The anatomy of a DQG certificate for the phosphonium ion (PH₄⁺) with P–H at 2.4 Å, (8e, 8o)

The model geometry is Td, with these bond lengths in Å: each P–H 1.40. From there P–H1, P–H2, P–H3 and P–H4 are set to 2.4 Å, the pieces moving rigidly. H is the Coulomb Hamiltonian of 8 electrons in the 8 natural orbitals of a ¹A₁ CASSCF/cc-pVDZ solution, with 5 inner orbitals (3 a₁, 1 b₁, 1 b₂) kept full. This finite model is defined by its integrals in double precision, and its lower bounds say nothing about the continuum.

Orbitals (C2v labels; main atomic weights):
1 (a₁): P 3s
2 (a₁): σ(P–H); H 1s 52%, P 3p 48%
3 (b₁): σ(P–H1, P–H2); H1/H2 1s 53%, P 3p 47%
4 (b₂): σ(P–H3, P–H4); H3/H4 1s 53%, P 3p 47%
5 (a₁): σ*(P–H); H 1s 92%
6 (a₁): σ*(P–H); P 3p 52%, H 1s 47%
7 (b₁): σ*(P–H1, P–H2); P 3p 52%, H1/H2 1s 47%
8 (b₂): σ*(P–H3, P–H4); P 3p 52%, H3/H4 1s 47%

The determinant Φ with occupations |22220000⟩ lies at −342.2317 hartree. E is H's lowest singlet eigenvalue, in millihartree (mEh) from there, and −E will be called the correlation energy. Which spin and symmetry blocks of the D, Q and G conditions carry the lower bound, and which squares hold its slack?

Energy bounds are rounded outwards (lower ones down, upper ones up). The gaps and percentages that follow come from the printed numbers, except the channels' shares in Φ and Ψ, which are rounded to add up to 100%.

⟨H⟩ is linear in the one- and two-electron density matrices (the moments), so its minimum under conditions that every state obeys is a lower bound, here certified in interval arithmetic. The minimizing moments are called the optimum. With annihilators a, occupations n = a†a and their total N, ⟨B†B⟩ ≥ 0 for any linear combination B of monomials aa (D), a†a† (Q) or a†a (G). For aaa (T1) or a†aa (T2), the three-electron terms cancel in ⟨B†B + BB†⟩ ≥ 0. T2′ is ⟨B†B + CC†⟩ ≥ 0, where C is of type a†aa and B adds single annihilators to it. The moments are spin-invariant, and obey the sum rules ⟨X(N − 8)⟩ = ⟨XS_z⟩ = 0 for X = 1 or a†a. So the 8 electrons form 10 singlet and 18 triplet pairs, as do the 8 holes. The singlet operators are P(p,q) = (a_p↑a_q↓ + a_q↑a_p↓)/√2, P(p,p) = a_p↑a_p↓ and C(p,q) = (a†_p↑a_q↑ + a†_p↓a_q↓)/√2, and the triplets are represented by R(p,q) = a_p↑a_q↑ and M(p,q) = a†_p↑a_q↓. Each condition thus splits into a singlet and a triplet channel, which are matrices with a row for each operator.

Full CI (492 ¹A₁ functions) gives a state Ψ with the leading weights |22220000⟩ 0.575, |21121010⟩ 0.044, |21211001⟩ 0.044, |20222000⟩ 0.026, |22202000⟩ 0.026, |22022000⟩ 0.026 and occupations 1.956, 1.679, 1.679, 1.679, 0.422, 0.194, 0.194, 0.194. With such a weight, Φ may lie well above the Hartree–Fock determinant, which would make relative gaps look smaller. Ψ proves E ≤ −231.00 and is numerically exact, so a lower bound's gap to that is its own slack. DQG gives E ≥ −265.6 in 0.1 s, a gap of 34.6 mEh, or 15% of the correlation energy.

The multipliers found write H − L = Σ w B†B, with L the bound and w ≥ 0 in mEh, up to the sum rules and the spin average. So in Φ the squares add up to −L = 265.6 mEh. These are the largest, with the leading terms of each normalized B (all such details are uncertified).
block | terms of B that annihilate Φ | its other terms | w | ⟨B†B⟩ in Φ | product
G singlet A₁ | 0.45 C(2,6) + 0.45 C(3,7) − 0.45 C(4,8) + … | −0.22 C(1,1) + 0.21 C(6,2) + 0.21 C(7,3) − 0.21 C(8,4) + 0.12 C(5,1) + … | 421 | 0.15 | 63.2
G singlet A₁ | 0.42 C(2,5) + 0.40 C(5,6) + 0.37 C(1,2) + … | −0.31 C(3,3) + 0.31 C(4,4) + 0.18 C(5,2) − 0.10 C(7,3) − 0.10 C(8,4) + … | 451 | 0.052 | 23.5
G singlet B₁ | 0.42 C(3,5) + 0.40 C(5,7) + 0.37 C(1,3) + … | 0.18 C(5,3) − 0.10 C(6,3) − 0.10 C(7,2) + … | 451 | 0.052 | 23.5
G singlet B₂ | 0.42 C(4,5) − 0.40 C(5,8) + 0.37 C(1,4) + … | 0.18 C(5,4) + 0.10 C(6,4) − 0.10 C(8,2) + … | 451 | 0.052 | 23.5
That is 50% of the sum.

In Ψ they add up to the gap, and the bound would be exact if every B annihilated Ψ. These are the largest there.
block | terms of B that annihilate Φ | its other terms | w | ⟨B†B⟩ in Ψ | product
Q singlet A₁ | 0.84 P†(1,1) − 0.33 P†(1,5) − 0.19 P†(2,6) + … | 0.12 P†(6,6) + 0.12 P†(7,7) + 0.12 P†(8,8) + … | 394 | 0.012 | 4.73
G triplet A₁ | 0.75 M(1,1) − 0.52 M(1,5) − 0.20 M(6,6) + … | 0.07 M(6,2) + 0.07 M(7,3) − 0.07 M(8,4) − 0.02 M(5,1) | 278 | 0.011 | 3.06
G singlet A₁ | 0.45 C(2,6) + 0.45 C(3,7) − 0.45 C(4,8) + … | −0.22 C(1,1) + 0.21 C(6,2) + 0.21 C(7,3) − 0.21 C(8,4) + 0.12 C(5,1) + … | 421 | 0.0062 | 2.61
G triplet A₁ | 0.39 M(1,5) + 0.37 M(2,6) + 0.37 M(3,7) + … | −0.17 M(6,2) − 0.17 M(7,3) + 0.17 M(8,4) − 0.03 M(5,1) | 90.5 | 0.018 | 1.63
That is 35% of the sum.

Each channel's share of those two sums, over all its squares before rounding, and the bound without it:
channel | rows | in Φ | in Ψ | E ≥ without it | factor on the gap
D singlet | 36 | 25% | 19% | −281.2 | ×1.45
D triplet | 28 | < 1% | 5% | −267.2 | ×1.05
Q singlet | 36 | 8% | 22% | −288.1 | ×1.65
Q triplet | 28 | < 1% | < 1% | −265.6 | ×1.00
G singlet | 64 | 53% | 31% | −742 | ×14.8
G triplet | 64 | 14% | 23% | −274.6 | ×1.26

Without the G singlet, the optimum violates G, for example on orbitals 1 [P 3s], 2 [σ(P–H)], 4 [σ(P–H3, P–H4)], 5, 6 [σ*(P–H)] and 8 [σ*(P–H3, P–H4)]. Take B₁ = a†₅↑a₁↑, B₂ = a†₂↑a₆↑ and B₃ = a†₄↑a₈↑.
rounded mean of | Ψ | optimum
B₁†B₁ = n₁↑(1−n₅↑) = n₁↑ − n₁↑n₅↑ | 0.779 | 0.415
B₂†B₂ = (1−n₂↑)n₆↑ = n₆↑ − n₂↑n₆↑ | 0.047 | 0.258
B₃†B₃ = (1−n₄↑)n₈↑ = n₈↑ − n₄↑n₈↑ | 0.069 | 0.181
B₁†B₂ = a†₁↑a₅↑a†₂↑a₆↑ = a†₁↑a†₂↑a₆↑a₅↑ | −0.015 | −0.323
B₁†B₃ = a†₁↑a₅↑a†₄↑a₈↑ = a†₁↑a†₄↑a₈↑a₅↑ | 0.015 | 0.323
B₂†B₃ = a†₆↑a₂↑a†₄↑a₈↑ = −a†₄↑a†₆↑a₈↑a₂↑ | −0.029 | 0.072
For B = B₁ + B₂ − B₃, the last column gives ⟨B†B⟩ = 0.415 + 0.258 + 0.181 − 2×0.323 − 2×0.323 − 2×0.072 = −0.582, against 0.893 in Ψ.

Without the Q singlet, the optimum violates Q, for example on orbitals 1 [P 3s], 7 [σ*(P–H1, P–H2)] and 8 [σ*(P–H3, P–H4)]. Take B₁ = a†₇↑a†₇↓, B₂ = a†₈↑a†₈↓ and B₃ = a†₁↑a†₁↓.
rounded mean of | Ψ | optimum
B₁†B₁ = (1−n₇↑)(1−n₇↓) = 1 − n₇↑ − n₇↓ + n₇↑n₇↓ | 0.850 | 0.853
B₂†B₂ = (1−n₈↑)(1−n₈↓) = 1 − n₈↑ − n₈↓ + n₈↑n₈↓ | 0.850 | 0.853
B₃†B₃ = (1−n₁↑)(1−n₁↓) = 1 − n₁↑ − n₁↓ + n₁↑n₁↓ | 0.007 | 0.045
B₁†B₂ = a₇↓a₇↑a†₈↑a†₈↓ = a†₈↑a†₈↓a₇↓a₇↑ | 0.002 | 0.020
B₁†B₃ = a₇↓a₇↑a†₁↑a†₁↓ = a†₁↑a†₁↓a₇↓a₇↑ | −0.039 | −0.151
B₂†B₃ = a₈↓a₈↑a†₁↑a†₁↓ = a†₁↑a†₁↓a₈↓a₈↑ | −0.039 | −0.151
For B = B₁ + B₂ + 5B₃, the last column gives ⟨B†B⟩ = 0.853 + 0.853 + 25×0.045 + 2×0.020 − 10×0.151 − 10×0.151 = −0.149, against 1.099 in Ψ.

Without the D singlet, the optimum violates D, for example on orbitals 2 [σ(P–H)] and 6 [σ*(P–H)]. Take B₁ = a₂↓a₂↑ and B₂ = a₆↓a₆↑.
rounded mean of | Ψ | optimum
B₁†B₁ = n₂↑n₂↓ | 0.753 | 0.756
B₂†B₂ = n₆↑n₆↓ | 0.029 | 0.008
B₁†B₂ = a†₂↑a†₂↓a₆↓a₆↑ | −0.098 | −0.195
In the last column the cross term's size exceeds the Cauchy–Schwarz limit √(0.756×0.008) = 0.078. For B = B₁ + 3B₂, ⟨B†B⟩ = 0.756 + 9×0.008 − 6×0.195 = −0.342, against 0.426 in Ψ.

Without the G triplet, the optimum violates G, for example on orbital 1 [P 3s]. For B = a†₁↑a₁↓, B†B = (1−n₁↑)n₁↓ = n₁↓ − n₁↑n₁↓ has the mean 0.014 in Ψ, but −0.030 in that optimum.

Without the D triplet, the optimum violates D, for example on orbitals 2 [σ(P–H)], 4 [σ(P–H3, P–H4)], 6 [σ*(P–H)] and 8 [σ*(P–H3, P–H4)]. Take B₁ = a₆↑a₂↑ and B₂ = a₈↑a₄↑.
rounded mean of | Ψ | optimum
B₁†B₁ = n₂↑n₆↑ | 0.051 | 0.009
B₂†B₂ = n₄↑n₈↑ | 0.028 | 0.001
B₁†B₂ = a†₂↑a†₆↑a₈↑a₄↑ | 0.022 | 0.015
In the last column the cross term's size exceeds the Cauchy–Schwarz limit √(0.009×0.001) = 0.003. For B = B₁ − B₂, ⟨B†B⟩ = 0.009 + 0.001 − 2×0.015 = −0.020, against 0.035 in Ψ.

Dropping a single symmetry block of G gives these lower bounds, and factors on the gap.
symmetry | rows | singlet | triplet
A₁ | 24 | −698 (×13.5) | −274.5 (×1.26)
A₂ | 8 | −265.8 (×1.01) | −265.6 (×1.00)
B₁ | 16 | −292.0 (×1.76) | −266.7 (×1.03)
B₂ | 16 | −292.0 (×1.76) | −266.7 (×1.03)

Adding three-index channels to DQG, one at a time:
added | rows | E ≥ | gap closed | seconds
T1 doublet | 168 | −245.50 | 58% | 0.3
T1 quartet | 56 | −262.4 | 9.2% | 0.2
T2′ doublet | 520 | −234.75 | 89% | 1.4
T2′ quartet | 224 | −246.33 | 56% | 0.3
all four | 968 | −234.03 | 91% | 1.9